Quantum Max Cut on a 4-regular graph with 11 vertices and 22 edges, with weights

On 11 qubits, hᵢⱼ = (1 − SWAPᵢⱼ)/2 projects on a singlet. Bound the top eigenvalue λ of Σ w hᵢⱼ over the 22 edges:
w = 2 on 1–2, 1–6, 1–9, 2–5, 2–10, 3–4, 3–7, 4–5, 4–8, 5–6, 6–7, 7–8, 8–9, 8–10, 9–11, 10–11
w = 1 on 1–3, 2–3, 4–7, 5–11, 6–11, 9–10

Bounds are rounded outwards (lower ones down, upper ones up). Percentages come from the printed bounds, and the share of λ that the matching achieves is rounded down.

Any state's score bounds λ from below. A maximum cut, {1,3,5,8,11} | {2,4,6,7,9,10}, misses 1–3, 2–10, 4–7, 5–11, 6–7, 9–10, and scores 30/2 as a product state. Singlets on the matching 2–10, 3–7, 4–8, 5–6, 9–11 leave 1/4 on the other edges, and score 10 + 28/4 = 17.

From above, a star of d edges has Σh ≤ (d+1)/2, so the positive parts of 2⟨h⟩ − 1 form a fractional matching. Its dual, yᵢ + yⱼ ≥ w with y = 1 on every vertex, gives λ ≤ (38 + 11)/2 = 24.5.

Squares of Hermitian operators are nonnegative, and expand by h² = h and {hᵢⱼ, hᵢₖ} = (hᵢⱼ + hᵢₖ − hⱼₖ)/2. Images are under the 4 symmetries generated by (1 2)(4 7)(5 6)(9 10) and (1 5)(2 6)(3 11)(4 9)(7 10).
  (9 − 4(h₁,₂ + h₁,₆ + h₁,₉) − 3h₁,₃)² = 81 − 34(h₁,₂ + h₁,₆ + h₁,₉) − 27h₁,₃ − 6(h₂,₃ + h₃,₆ + h₃,₉) − 8(h₂,₆ + h₂,₉ + h₆,₉), weight 3, 4 images
  (5 − 2(h₄,₈ + h₇,₈ + h₈,₉ + h₈,₁₀))² = 25 − 10(h₄,₈ + h₇,₈ + h₈,₉ + h₈,₁₀) − 2(h₄,₇ + h₄,₉ + h₄,₁₀ + h₇,₉ + h₇,₁₀ + h₉,₁₀), weight 10
  (2 − (h₁,₉ + h₈,₉ + h₉,₁₁))² = 4 − 2(h₁,₉ + h₈,₉ + h₉,₁₁) − 0.5(h₁,₈ + h₁,₁₁ + h₈,₁₁), weight 51, 4 images
  (3 − 2(h₃,₄ + h₃,₇ + h₄,₇))² = 9 − 6(h₃,₄ + h₃,₇ + h₄,₇), weight 17, 2 images
The weighted sum is ≥ 0, with constant 4×3×81 + 10×25 + 4×51×4 + 2×17×9 = 2344. Dropping non-edges, each coefficient of −h should reach 102w:
  1–2, 5–6: 2×3×34 = 204
  1–3, 2–3, 5–11, 6–11: 3×27 + 3×6 = 99, short by 3 each
  1–6, 2–5: 2×3×34 = 204
  1–9, 2–10, 4–5, 6–7: 3×34 + 51×2 = 204
  3–4, 3–7, 9–11, 10–11: 51×2 + 17×6 = 204
  4–7, 9–10: 10×2 + 17×6 = 122
  4–8, 7–8, 8–9, 8–10: 10×10 + 51×2 = 202, short by 2 each
Since h ≤ 1, λ ≤ (2344 + 20)/102 < 23.1765.

Diagonalization certifies 20.41236 ≤ λ ≤ 20.41237. Measured from the lower end, the stars are 20% off and these squares 14%. At level k of a hierarchy, a semidefinite program finds the best sum of squares of degree-k polynomials in Paulis or swaps:
  Pauli level 1 (18 moments): λ ≤ 28.3412, 39% off
  swap level 1 (288 moments): λ ≤ 21.3859, 4.8% off
  Pauli level 2 (288 moments, 0.2 s): λ ≤ 20.9226, 2.5% off
  swap level 1 plus products of two edges (1757 moments, 5 s): λ ≤ 20.41291, 0.0027% off

Uncertified ⟨h⟩ at swap level 1 (in brackets, the top eigenstate), for one edge of each symmetry class: 0.55 (0.62) on 1–2, 0.37 (0.33) on 1–3, 0.69 (0.77) on 1–6, 0.59 (0.40) on 1–9, 0.68 (0.71) on 3–4, 0.13 (0.05) on 4–7, 0.57 (0.58) on 4–8. The relaxation puts 17.828 on the 55 pairs within {1…11}, where a total spin ≥ 1/2 allows (11 − 1)(11 + 3)/8 = 17.5. That constraint alone gives 21.1220, closing 27% of the gap.

Total spin 11/2 scores 0. For each lower total spin S, the top eigenvalue, and its bound from swap level 1 with ⟨hS²⟩ = S(S+1)⟨h⟩ imposed:
  S = 9/2, irrep [10,1], dimension 11 − 1 = 10: 6; bound 6.250
  S = 7/2, irrep [9,2], dimension 55 − 11 = 44: 11.489; bound 11.947
  S = 5/2, irrep [8,3], dimension 165 − 55 = 110: 15.316; bound 16.360
  S = 3/2, irrep [7,4], dimension 330 − 165 = 165: 18.292; bound 19.389
  S = 1/2, irrep [6,5], dimension 462 − 330 = 132: 20.412; bound 21.117
Only S = 1/2 has a bound reaching λ.

By the printed squares alone, the matching achieves 17/23.1765 ≥ 73.3% of λ.